Quantum free energy of a Mexican hat at T = 1/2

With ħ and Boltzmann's constant 1, H = (p_x² + p_y²)/2 + V on the whole plane, and V = −(1/2)x² − (1/2)y² + (x² + y²)². Bound F = −T ln Z, where Z = tr e^(−H/T).

Bounds are rounded outwards (lower ones down, upper ones up), and the gaps between them come from the printed numbers, unless stated otherwise.

Expanded, V = x⁴ + 2x²y² + y⁴ − (1/2)x² − (1/2)y².

Take a Gaussian state centred at 0 with covariances [2/7, 0; 0, 2/7] in position and [1, 0; 0, 1] in momentum. By Wick, ⟨x⁴⟩ = 12/49, ⟨x²y²⟩ = 4/49, ⟨y⁴⟩ = 12/49, ⟨x²⟩ = 2/7 and ⟨y²⟩ = 2/7, so ⟨H⟩ = 1 + 12/49 + 8/49 + 12/49 − 1/7 − 1/7 = 67/49. The covariances' product has eigenvalues (n + ½)² = 2/7, 2/7, and those Bose occupations give the entropy S = Σ[(n + 1)ln(n + 1) − n ln n] ≈ 0.3026. Any state has ⟨H⟩ − TS ≥ F (Gibbs–Bogoliubov), so F ≤ 1.2161.

Oscillator states |n,m⟩ of frequencies 9/5 and 9/5 have ⟨H⟩ = (25/54)n² + (50/81)nm + (25/54)m² + (1129/810)n + (1129/810)m + 502/405, whose lowest values are 1.240, 3.096, 3.096, 5.570, 5.879, 5.879. By Peierls's inequality their Boltzmann factors sum to at most Z, so all those with n, m ≤ 17 together give F ≤ 1.2156.

From below, V = x² + y² − 9/16 + P with P = (x² + y² − 3/4)² ≥ 0. Dropping P lowers every level, and leaves a harmonic well with floor −9/16 and ω² = 2, 2. The floor plus Σ T ln(2 sinh(ω/2T)), about −0.5625 + 0.6766 + 0.6766, gives F ≥ 0.7907.

Golden–Thompson, tr e^(A+B) ≤ tr e^A e^B, puts F above its classical value: Z ≤ (T/2π) ∫e^(−V/T). The first factor is 0.079577, and interval arithmetic puts the integral at most 3.08521, so F ≥ 0.7022.

Jensen's inequality for paths about their centroid (Feynman–Hibbs) smears V with variance 1/(12T) = 1/6 into x⁴ + 2x²y² + y⁴ + (5/6)x² + (5/6)y² + 1/18. The same formula then bounds Z from below, with an integral of at least 1.0087, so F ≤ 1.2612.

Another split, picked for its gap in a larger basis, is V = (9/2)x² + (9/2)y² − 25/4 + P with P = (x² + y² − 5/2)². Now keep P, and let Π project on the harmonic well's states of few quanta. The levels of ΠHΠ bound F from above. Replacing P by the smaller PΠ(ΠPΠ)⁻¹ΠP (Bazley–Fox) bounds it from below, and changes only finitely many harmonic levels, so the rest sum exactly. Gaps are relative to the estimated mean energy above V's minimum, Δ ≈ 1.37.
quanta | states | F ≥ | F ≤ | gap/Δ | time
1 | 3 | 0.823 | 1.528 | 51% | <0.01 s
2 | 6 | 1.160 | 1.198 | 2.8% | <0.01 s
4 | 15 | 1.1738 | 1.1760 | 0.16% | <0.01 s
6 | 28 | 1.17414 | 1.17445 | 0.023% | <0.01 s
8 | 45 | 1.174187 | 1.174213 | 0.0019% | 0.01 s
12 | 91 | 1.1741910 | 1.1741915 | 3.6×10⁻⁵% | 0.03 s
With 15 states the first levels lie in [1.204, 1.207], [2.933, 2.939], [2.933, 2.939], [4.99, 5.02], [4.99, 5.02], [5.43, 5.46]. With the first split, 45 states would leave an unrounded gap of 0.13% of Δ.

These are the bounds on F over a range of temperatures, with each simple method's parameters chosen anew.
T | harmonic: F ≥ | classical: F ≥ | 91 states | Gaussian: F ≤ | Peierls: F ≤ | Hibbs: F ≤
1 | 0.351 | 0.507 | [0.853, 0.854] | 0.932 | 0.916 | 0.878
1/2 | 0.790 | 0.702 | [1.174, 1.175] | 1.217 | 1.216 | 1.262
1/4 | 0.849 | 0.556 | [1.204, 1.205] | 1.239 | 1.240 | 1.638
1/8 | 0.851 | 0.364 | [1.205, 1.206] | 1.239 | 1.240 | 3.694